A one-dimensional cluster A₃BC with contact forces

The real line holds three bosons A of mass 1, one particle B of mass 2 and one particle C of mass 1. H = Σpᵢ²/2mᵢ + Σgᵢⱼδ(xᵢ − xⱼ) over ten pairs (ħ = 1), where g(AA) = −1, g(AB) = −2, g(AC) = −3 and g(BC) = −1. Is A₃BC stable, and where is the bottom E of its spectrum?

Decimal bounds, including those on the margin of stability, are rounded outwards (lower ones down, upper ones up). Percentages come from the printed bounds.

A pair of reduced mass μ has the cusp exp(−κ|x|), with κ = −μg: κ(AA) = 1 × 1/2 = 1/2, κ(AB) = 2 × 2/3 = 4/3, κ(AC) = 3 × 1/2 = 3/2 and κ(BC) = 1 × 2/3 = 2/3. So A₂ is bound at −½ × 1/2 × 1 = −1/4, AB is bound at −½ × 4/3 × 2 = −4/3, AC is bound at −½ × 3/2 × 3 = −9/4 and BC is bound at −½ × 2/3 × 1 = −1/3.

Hall–Post: the internal kinetic energy is the sum of the pairs' relative ones with weights (mᵢ + mⱼ)/6, and each weight divides that pair's energy. That gives E ≥ −3 × (1/4)/(1/3) − 3 × (4/3)/(1/2) − 3 × (9/4)/(1/3) − (1/3)/(1/2) = −187/6 ≥ −31.1667.

Barta: E is at least the least Hψ/ψ of any positive ψ. The product ψ of the ten cusps cancels every δ, and decays in each gap at the rate a = Σκ of the pairs spanning it. With vᵢ = −∂ᵢ ln ψ/mᵢ, the ten orderings up to reflection have
ordering | a | v | Hψ/ψ = −Σ½mv² | probability, rounded to sum to 1
AAABC | 23/6, 20/3, 17/2, 31/6 | −23/6, −17/6, −11/6, 5/3, 31/6 | −175/6 | 0.0628
AAACB | 23/6, 20/3, 17/2, 14/3 | −23/6, −17/6, −11/6, 23/6, 7/3 | −155/6 | 0.0695
AABAC | 23/6, 20/3, 6, 31/6 | −23/6, −17/6, 1/3, 5/6, 31/6 | −151/6 | 0.0889
AABCA | 23/6, 20/3, 6, 23/6 | −23/6, −17/6, 1/3, 13/6, 23/6 | −127/6 | 0.1198
AACAB | 23/6, 20/3, 35/6, 14/3 | −23/6, −17/6, 5/6, 7/6, 7/3 | −107/6 | 0.1012
AACBA | 23/6, 20/3, 35/6, 23/6 | −23/6, −17/6, 5/6, 1, 23/6 | −361/18 | 0.1233
ABAAC | 23/6, 35/6, 6, 31/6 | −23/6, −1, −1/6, 5/6, 31/6 | −397/18 | 0.1016
ABACA | 23/6, 35/6, 6, 23/6 | −23/6, −1, −1/6, 13/6, 23/6 | −325/18 | 0.1369
ACAAB | 23/6, 6, 35/6, 14/3 | −23/6, −13/6, 1/6, 7/6, 7/3 | −95/6 | 0.1125
BAAAC | 14/3, 35/6, 6, 31/6 | −7/3, −7/6, −1/6, 5/6, 31/6 | −119/6 | 0.0835
The least value, in AAABC, proves E ≥ −175/6 ≥ −29.1667. The probabilities go as 1/Πa, and averaging with their unrounded values gives E ≤ −20.8271.

The v need not be a gradient. Squaring ∂ᵢ + mᵢvᵢ proves E ≥ −max Σ½mv² whenever the separation speeds of two neighbours, before and after their exchange, add up to at least −2g: 2 for AA, 4 for AB, 6 for AC and 2 for BC. The optimum rounds to this, with v reversed and negated in mirror images.
ordering | v | Σ½mv²
AAABC | −3.43, −2.43, −1.43, 1.55, 4.2 | 21.07985
AAACB | −3.58, −2.58, −1.58, 3.01, 2.36 | 21.08425
AABAC | −3.53, −2.53, 0.12, 1.14, 4.7 | 21.1401
AABCA | −3.72, −2.72, 0.22, 1.77, 4.21 | 21.0953
AACAB | −4.02, −3.02, 0.13, 1.54, 2.7 | 21.12465
AACBA | −3.91, −2.91, 0.66, 1.11, 3.95 | 21.12925
ABAAC | −3.64, −1.26, 0.09, 1.09, 4.96 | 21.1113
ABACA | −3.86, −1.26, −0.2, 2.23, 4.36 | 21.04865
ACAAB | −4.42, −2.56, 0.29, 1.29, 2.69 | 21.1552
BAAAC | −2.6, −0.98, 0.02, 1.02, 5.16 | 21.0734
In ABACA, for instance, AB has 2.6 + 1.4 = 4 with BAACA, BA has 1.06 + 2.94 = 4 with AABCA, AC has 2.43 + 3.57 = 6 with ABCAA and CA has 2.13 + 3.87 = 6 with ABAAC. Hence E ≥ −21.1552.

For an upper bound, let the rate in a gap depend freely on the two groups that it separates: a = 3.9 for A–A₂BC, 5 for B–A₃C, 4.9 for C–A₃B, 6.6 for A₂–ABC, 6.2 for AB–A₂C, 6.1 for AC–A₂B and 8.1 for BC–A₃.
ordering | probability, rounded to sum to 1 | v | Σ½mv² | contacts Σga
AAABC | 0.0737 | −3.9, −2.7, −1.5, 1.6, 4.9 | 26.94 | −3.9 − 6.6 − 16.2 − 4.9 = −31.6
AAACB | 0.0722 | −3.9, −2.7, −1.5, 3.1, 2.5 | 23.43 | −3.9 − 6.6 − 24.3 − 5 = −39.8
AABAC | 0.0978 | −3.9, −2.7, 0.25, 1.2, 4.9 | 24.04 | −3.9 − 13.2 − 12.2 − 14.7 = −44
AABCA | 0.1229 | −3.9, −2.7, 0.25, 2.2, 3.9 | 21.34 | −3.9 − 13.2 − 6.1 − 11.7 = −34.9
AACAB | 0.0943 | −3.9, −2.7, 0.4, 1.2, 2.5 | 18.30 | −3.9 − 19.8 − 18.6 − 10 = −52.3
AACBA | 0.1209 | −3.9, −2.7, 0.4, 1.15, 3.9 | 20.26 | −3.9 − 19.8 − 6.2 − 7.8 = −37.7
ABAAC | 0.1041 | −3.9, −1.15, 0.1, 1.2, 4.9 | 21.66 | −7.8 − 12.4 − 6.1 − 14.7 = −41
ABACA | 0.1308 | −3.9, −1.15, 0.1, 2.2, 3.9 | 18.96 | −7.8 − 12.4 − 18.3 − 11.7 = −50.2
ACAAB | 0.1021 | −3.9, −2.2, −0.1, 1.2, 2.5 | 17.00 | −11.7 − 18.3 − 6.2 − 10 = −46.2
BAAAC | 0.0812 | −2.5, −1.2, 0.1, 1.2, 4.9 | 19.70 | −10 − 6.2 − 6.1 − 14.7 = −37
The unrounded entries give E ≤ −20.9461, and sums of 3, 8 and 24 such functions, with identical particles told apart and then symmetrized, give −20.9667, −21.0020 and −21.0133 (2.1 s).

Against E ≤ −21.0133, relative gaps are 48% for Hall–Post, 39% for Barta and 0.43% for the unrounded v, whose bound is −21.1042 (0.11 s). Uncertified, the optimum's multipliers (and the trial state) give probability 0.123 (0.129) to ABACA, 0.122 (0.122) to AABCA and 0.119 (0.119) to AACBA, the trial state's three likeliest orderings, while ⟨δ⟩ is 1.81 (1.82) for AA, 2.29 (2.29) for AB, 2.32 (2.28) for AC and 2.20 (2.22) for BC.

The same bound on the fragments gives thresholds of at least −11.8671 for A + A₂BC, at least −10.9184 for B + A₃C, at least −7.1530 for AB + A₂C, at least −7.1147 for C + A₃B, at least −5.8719 for AC + A₂B, at least −5.2243 for A₂ + ABC and −4/3 for BC + A₃. So A₃BC is stable, by at least 9.1462, or about 44% of |E|.